A lower bound from overlapping impurity models for a 12-site piece of the triangular lattice in the Hubbard model

The sites, with one orbital each, lie on a triangular grid:

     1
   2   3       4   5
 6   7   8   9  10  11
              12

The 19 nearest-neighbour bonds are 1–2–3, 4–5, 6–7–8–9–10–11, 1–3, 2–6, 2–7, 3–7, 3–8, 4–9, 4–10, 5–10, 5–11, 9–12 and 10–12. The Hamiltonian is H = −t Σ hᵢⱼ + U Σ nᵢ↑nᵢ↓, where hᵢⱼ = Σσ (c†ᵢσ cⱼσ + h.c.) hops along a bond. Here t = −1 and U = 6, so energies are in units of |t|.

We bound E₀, the lowest energy of this finite lattice model with 12 electrons, by writing H as small impurity models plus free electrons.

Bounds are rounded outwards (lower ones down, upper ones up). Gaps and their percentages come from the printed numbers.

The one-electron levels are −2.072, −1.732, −1.618, −1.486, −1.258, −0.852, 0.101, 0.517, 0.618, 1.253, 3.136 and 3.393, so 12 free electrons close a shell below a gap of 0.953. The best determinant found, which breaks spin symmetry with |n↑ − n↓| up to 0.90, gives −4.630 and a Lanczos vector of spin 0 over 853,776 determinants gives E₀ ≤ −6.097. The difference, 1.467, serves as the correlation energy.

Let P be the spin-summed density matrix of free electrons at a temperature τ. For τ = 1, the best of seven tried for single sites, the chemical potential is −0.19 and the occupations, each rounded from its full value, are 1.73, 1.65, 1.61, 1.57, 1.49, 1.32, 0.85, 0.66, 0.62, 0.38, 0.07 and 0.05. In P, site i is tied to just one other orbital, its bath fᵢ ∝ Σ Pᵢⱼcⱼ over j ≠ i. Since 6n↑n↓ = 3(n − 1)² + 3(n − 1), we take from H, for each site, the two-orbital piece 3(nᵢ − 1)² − vΣσ(c†ᵢσfᵢσ + h.c.) + a(nᵢ − 1) + b(Σσ f†ᵢσfᵢσ − 1), with fᵢ normalized. What remains has no interaction, and the lowest energies of all the parts add up to a lower bound, although the fᵢ overlap. A piece's lowest energy is taken over all electron numbers. Below, fᵢ is row i of 100P, rounded and without its smallest entries, for the first of the equivalent sites; v, a and b are tuned; and the slack is the piece's mean in the symmetry-averaged trial state less its bound.

sites | fᵢ ∝ | v | a | b | energy ≥ | slack
1, 6 | −36c₂ − 36c₃ + 9c₇ + 7c₆ + 6c₈ | 0.54 | 0.36 | 0.14 | −0.3498 | 0.114
2 | −36c₁ − 36c₆ − 30c₃ − 30c₇ + 8c₈ + 3c₉ | 0.89 | 0.32 | 0.6 | −0.8314 | 0.172
3, 7 | −36c₁ − 34c₈ − 30c₂ − 30c₇ + 9c₆ + 2c₄ + 2c₁₂ | 0.83 | 0.38 | 0.53 | −0.7384 | 0.183
4 | −34c₅ − 32c₉ − 30c₁₀ + 7c₁₁ + 7c₁₂ + 2c₃ + 2c₇ + 2c₈ | 0.7 | 0.47 | 0.28 | −0.5532 | 0.215
5 | −37c₁₁ − 34c₄ − 32c₁₀ + 8c₉ + 8c₁₂ + 3c₈ | 0.62 | 0.26 | 0.18 | −0.4464 | 0.169
8 | −36c₉ − 34c₃ − 34c₇ + 8c₂ + 6c₁ + 6c₆ + 4c₁₀ + 3c₅ + 2c₄ + 2c₁₂ | 0.68 | 0.32 | 0.1 | −0.5266 | 0.179
9 | −36c₈ − 36c₁₂ − 32c₄ − 30c₁₀ + 8c₅ + 8c₁₁ + 3c₂ | 0.72 | 0.31 | 0.32 | −0.5794 | 0.214
10 | −34c₁₁ − 34c₁₂ − 32c₅ − 30c₄ − 30c₉ + 4c₈ | 1.08 | 0.31 | 0.84 | −1.1445 | 0.171
11 | −37c₅ − 34c₁₀ + 8c₉ + 7c₄ + 4c₁₂ | 0.55 | 0.45 | 0.25 | −0.3613 | 0.135
12 | −36c₉ − 34c₁₀ + 8c₅ + 7c₄ + 4c₁₁ + 2c₃ + 2c₇ + 2c₈ | 0.57 | 0.44 | 0.27 | −0.3850 | 0.137

The 12 pieces add up to at least −7.0042. H's one-body matrix less theirs has eigenvalues e = −1.1527, −0.9436, −0.9215, −0.7728, −0.6889, −0.6735, −0.6708, −0.6690, −0.6672, −0.6053, −0.5287 and −0.2461, and the remainder is Σ e(n − 1) over those orbitals. With 12 electrons Σ e(n − 1) is at least −1.766, so E₀ ≥ −1.766 − 7.0042 = −8.7702. The 12 pieces' slacks add up to 1.986, which is 74% of the 2.6732 between this and the upper bound. The pieces take so much hopping that the gap at the Fermi level shrinks from 0.953 to almost nothing in the remainder.

With P unrounded, τ sets how far the baths reach. A piece can also be a bond with its baths (orthogonalized to it and each other), any one-body terms and tuned shares of U. Each bound is found and verified in about 0.2 s for sites and 1.6 s for bonds, and gaps are shares of the correlation energy.

τ | neighbours' share of Σ Pᵢⱼ², i ≠ j | E₀ ≥ from 12 sites | gap | E₀ ≥ from 19 bonds | gap
0.1 | 78% | −10.305 | 287% | −7.945 | 126%
0.2 | 81% | −10.116 | 274% | −7.910 | 124%
0.3 | 83% | −9.845 | 255% | −7.842 | 119%
0.5 | 89% | −9.368 | 223% | −7.649 | 106%
0.7 | 93% | −9.036 | 200% | −7.514 | 97%
1 | 97% | −8.775 | 183% | −7.422 | 90%
2 | 99.7% | −8.839 | 187% | −7.416 | 90%

Without baths, the bounds and gaps are −17.648 (787%) for sites, −14.957 (604%) for bonds, −9.289 (218%) for triples and −7.620 (104%) for connected sets of four. At best, −7.416 ≤ E₀ ≤ −6.097. At other U, the best of those temperatures give:

U | best determinant | E₀ ≤ | τ | E₀ ≥ from sites | gap | τ | E₀ ≥ from bonds | gap
0.5 | −16.4919 | −16.5324 | 0.1 | −16.6034 | 175% | 0.1 | −16.5593 | 66%
1 | −14.956 | −15.119 | 0.1 | −15.400 | 172% | 0.1 | −15.228 | 67%
2 | −11.903 | −12.563 | 0.7 | −13.535 | 147% | 0.2 | −12.981 | 63%
4 | −6.806 | −8.565 | 1 | −10.648 | 118% | 1 | −9.588 | 58%
8 | −3.492 | −4.686 | 2 | −7.431 | 230% | 2 | −5.940 | 105%